Classical Heisenberg spins on the square-kagome lattice, with J₁, J₂, J₃ and J₄

The infinite square-kagome lattice has sites (−1,−1), (1,−1), (−1,1), (1,1) of type A and (3,0), (0,3) of type B, repeated with periods (6,0) and (0,6), with metric R² = x² + y². Each site has a classical unit vector S in three dimensions, and H = Σ J Sᵢ·Sⱼ, counting each pair once, with couplings labelled by symmetry class.

class | R² | example | pairs per site
1 | 4 | (−1,1) to (1,1), A–A | 2/3
2 | 5 | (1,1) to (3,0), A–B | 4/3
3 | 8 | (−1,−1) to (1,1), A–A | 1/3
4 | 16 | (1,1) to (5,1), A–A | 2/3

Bound the ground-state energy per site, E₀, for (J₁, J₂, J₃, J₄) = (−3, 3, 1, 2), (−3, 1, 1, 1), (10, −8, 10, 7) and (4, 4, 3, −3).

Decimal bounds are rounded outwards (lower ones down, upper ones up). Gaps come from the printed bounds.

The Luttinger–Tisza method relaxes |S| = 1 on every site to ⟨|S|²⟩ = 1 on average. The energy is then a quadratic form in Fourier modes, so E₀ ≥ min λ(k), where λ is the lowest eigenvalue of Λ = ½ Σ J e^(ik·r), summed over the separations r from one sublattice to another. Here k·r = ux + vy, and the sublattices are those of (1,1), (1,−1), (−1,1), (−1,−1), (0,3) and (3,0). The nonzero upper entries are
Λ₁₂ = Λ₃₄ = (1/2)J₁ e^(−2iv) + (1/2)J₄ e^(4iv)
Λ₁₃ = Λ₂₄ = (1/2)J₁ e^(−2iu) + (1/2)J₄ e^(4iu)
Λ₁₄ = (1/2)J₃ e^(i(−2u−2v))
Λ₁₅ = (1/2)J₂ e^(i(−u+2v))
Λ₁₆ = (1/2)J₂ e^(i(2u−v))
Λ₂₃ = (1/2)J₃ e^(i(−2u+2v))
Λ₂₅ = (1/2)J₂ e^(i(−u−2v))
Λ₂₆ = (1/2)J₂ e^(i(2u+v))
Λ₃₅ = (1/2)J₂ e^(i(u+2v))
Λ₃₆ = (1/2)J₂ e^(i(−2u−v))
Λ₄₅ = (1/2)J₂ e^(i(u−2v))
Λ₄₆ = (1/2)J₂ e^(i(−2u+v))

Symmetric points of the zone, with some exact eigenvalues, are:
k₁ = (0°, 0°): (J₃ − 2J₁ − 2J₄)/2, −J₃/2 (×2), 0, and two more
k₂ = (30°, 0°): (−J₃ − 2J₄)/2, (J₃ − 2J₁)/2, and four more
k₃ = (30°, 30°): (2J₁ + J₃ − 2J₄)/2, (J₃ + 2J₄ − 2J₁)/2, and four more

For (−3, 3, 1, 2), in terms of each class's mean C = ⟨Sᵢ·Sⱼ⟩, the energy per site is E = −2C₁ + 4C₂ + (1/3)C₃ + (4/3)C₄ ≥ −23/3. A squared sum of the spins a, b, c, … of a cluster is never negative, and averaging it over the cluster's symmetry images constrains these means. Brackets give the classes of its pairs. Elaborate squares can do better than simple ones, but are listed only where they match the best bound from λ.
On the right triangle a (1,−1), b (−1,1), c (1,1) [ac, bc in class 1; ab in 3], ⟨|2c − a − b|²⟩ = 6 − 8C₁ + 2C₃, so L₁ = 3 − 4C₁ + C₃ ≥ 0.
On the triangle a (3,0), b (1,1), c (5,1) [ab, ac in 2; bc in 4], L₂ = ⟨|3a + 2b + 2c|²⟩ = 17 + 24C₂ + 8C₄ ≥ 0. So E + 9/2 = (1/3)L₁ + (1/6)L₂ + (2/3)(1 − C₁) ≥ 0.
In floating point, λ = −9/2, −9/2, −9/2 at the symmetric points. The least found is −9/2, at every k sampled.
Coplanar spins at azimuth k·r + φ on the site at r (one φ for each sublattice), with k = (13.8°, 13.8°), φ = (0°, 27.6°, 27.6°, 55.2°, −152.4°, −152.4°), all at polar angle 90° (as whenever none is given), have C = (1, −0.75011107, 1, 0.12533323) and E ≤ −4.4999. So −9/2 ≤ E₀ ≤ −4.4999. Relative to the size of the upper bound, the gaps were 70% (bonds) and 0.0022% (squares, at the level of rounding).

For (−3, 1, 1, 1), E = −2C₁ + (4/3)C₂ + (1/3)C₃ + (2/3)C₄ ≥ −13/3.
On the sites of L₂, L₃ = ⟨|a + b + c|²⟩ = 3 + 4C₂ + 2C₄ ≥ 0. So E + 8/3 = (1/3)L₁ + (1/3)L₃ + (2/3)(1 − C₁) ≥ 0.
Here λ = −2.3508, −2.8508, −7/2 at the symmetric points. The least found is −7/2, at k₃. That is weaker than the bound so far. The eigenvector at (30°, 30°) would need |S|² = (3/2, 3/2, 3/2, 3/2, 0, 0) on the sublattices.
Lyons and Kaplan fix ⟨|S|²⟩ on each type of site, so a shift of Λ’s diagonal that sums to zero costs unit spins nothing. Adding 5/6 on A and −5/3 on B lifts the least λ to −8/3, at every k sampled.
Coplanar spins with k = (20°, −20°), φ = (0°, −40°, 40°, 0°, 180°, 180°) have C = (1, −1/2, 1, −1/2) and E = −8/3. So E₀ = −8/3. The gaps were 63% (bonds) and 0 (squares).

For (10, −8, 10, 7), E = (20/3)C₁ − (32/3)C₂ + (10/3)C₃ + (14/3)C₄ ≥ −76/3.
On (1,−1), (3,0), (1,1) [ac in 1; ab, bc in 2], L₄ = ⟨|a − b + c|²⟩ = 3 + 2C₁ − 4C₂ ≥ 0.
On the square a (−1,−1), b (1,−1), c (−1,1), d (1,1) [ab, ac, bd, cd in 1; ad, bc in 3], ⟨|a + b + c + d|²⟩ = 4 + 8C₁ + 4C₃, so L₅ = 1 + 2C₁ + C₃ ≥ 0.
On the sites of L₂, L₆ = ⟨|b + c − a|²⟩ = 3 − 4C₂ + 2C₄ ≥ 0. So E + 34/3 = (1/3)L₄ + 3L₅ + (7/3)L₆ + (1/3)(1 + C₃) ≥ 0.
Here λ = −12, −12, −10.8815 at the symmetric points. The least found is −12, at k₁ and k₂. That is weaker than the bound so far. The eigenvector at (11.7°, 0°) would need |S|² = (3/2, 3/2, 3/2, 3/2, 0, 0) on the sublattices.
Adding 19/20 on A and −19/10 on B lifts the least λ to −11.0500, at k₁ and k₂. A grid of N steps along each reciprocal period misses at most B(2π/N)²/8, where B sums bounds on Λ's second derivatives in those phases. With B = 58/9, the grid N = 1024 (refined only where needed, in interval arithmetic) has the least λ = −11.0500, and so proves E₀ ≥ −11.0501, in 10 s.
Coplanar spins with k = (30°, −30°), φ = (0°, −150°, 150°, 180°, 135°, −135°) have C = (0, 0.70711, −1, 0) and E ≤ −10.8758. Noncoplanar spins with k = (30°, 30°), φ = (0°, −30°, 150°, −60°, 15°, −75°) and polar angles (53.9°, 126.1°, 126.1°, 53.9°, 90°, 90°) have C = (−0.34715, 0.57134, −0.30570, −0.34715) and E ≤ −11.0476. So −11.0501 ≤ E₀ ≤ −11.0476. The gaps were 129% (bonds), 2.6% (squares) and 0.023% (Lyons–Kaplan).

For (4, 4, 3, −3), E = (8/3)C₁ + (16/3)C₂ + C₃ − 2C₄ ≥ −11.
On the sites of L₄, L₇ = ⟨|a + b + c|²⟩ = 3 + 2C₁ + 4C₂ ≥ 0. So E + 7 = (4/3)L₇ + (1 + C₃) + 2(1 − C₄) ≥ 0.
Here λ = −4.5433, −6.8394, −11/2 at the symmetric points. The least found is −6.8394, at k₂. With B = 8/3, the grids N = 8, 64, 8192 each have the least λ = −6.83939, and so prove E₀ ≥ −7.05, −6.8427, −6.8394. The eigenvector at (30°, 0°) would need |S|² = (1.1177, 1.1177, 1.1177, 1.1177, 0, 1.5292) on the sublattices.
Adding 5/9 on A and −10/9 on B lifts the least λ to −6.7712, at k₂. With B = 8/3, the grid N = 8192 has the least λ = −6.7712, and so proves E₀ ≥ −6.7713.
Coplanar spins with k = (0°, 24.5°), φ = (0°, −97.9°, 0°, −97.9°, 131.1°, 131.1°) have C = (0.08114, −0.64243, −0.83772, 1.00000) and E ≤ −6.0476. Coplanar spins, optimized in the 24-site cell with periods (12,0), (0,12) (directions not listed), have C = (0, −0.7071, −1, 1) and E ≤ −6.7712. So −6.7713 ≤ E₀ ≤ −6.7712. The gaps were 62% (bonds), 3.4% (squares), 1.0% (Luttinger–Tisza) and 0.0015% (Lyons–Kaplan, all from the grid and rounding).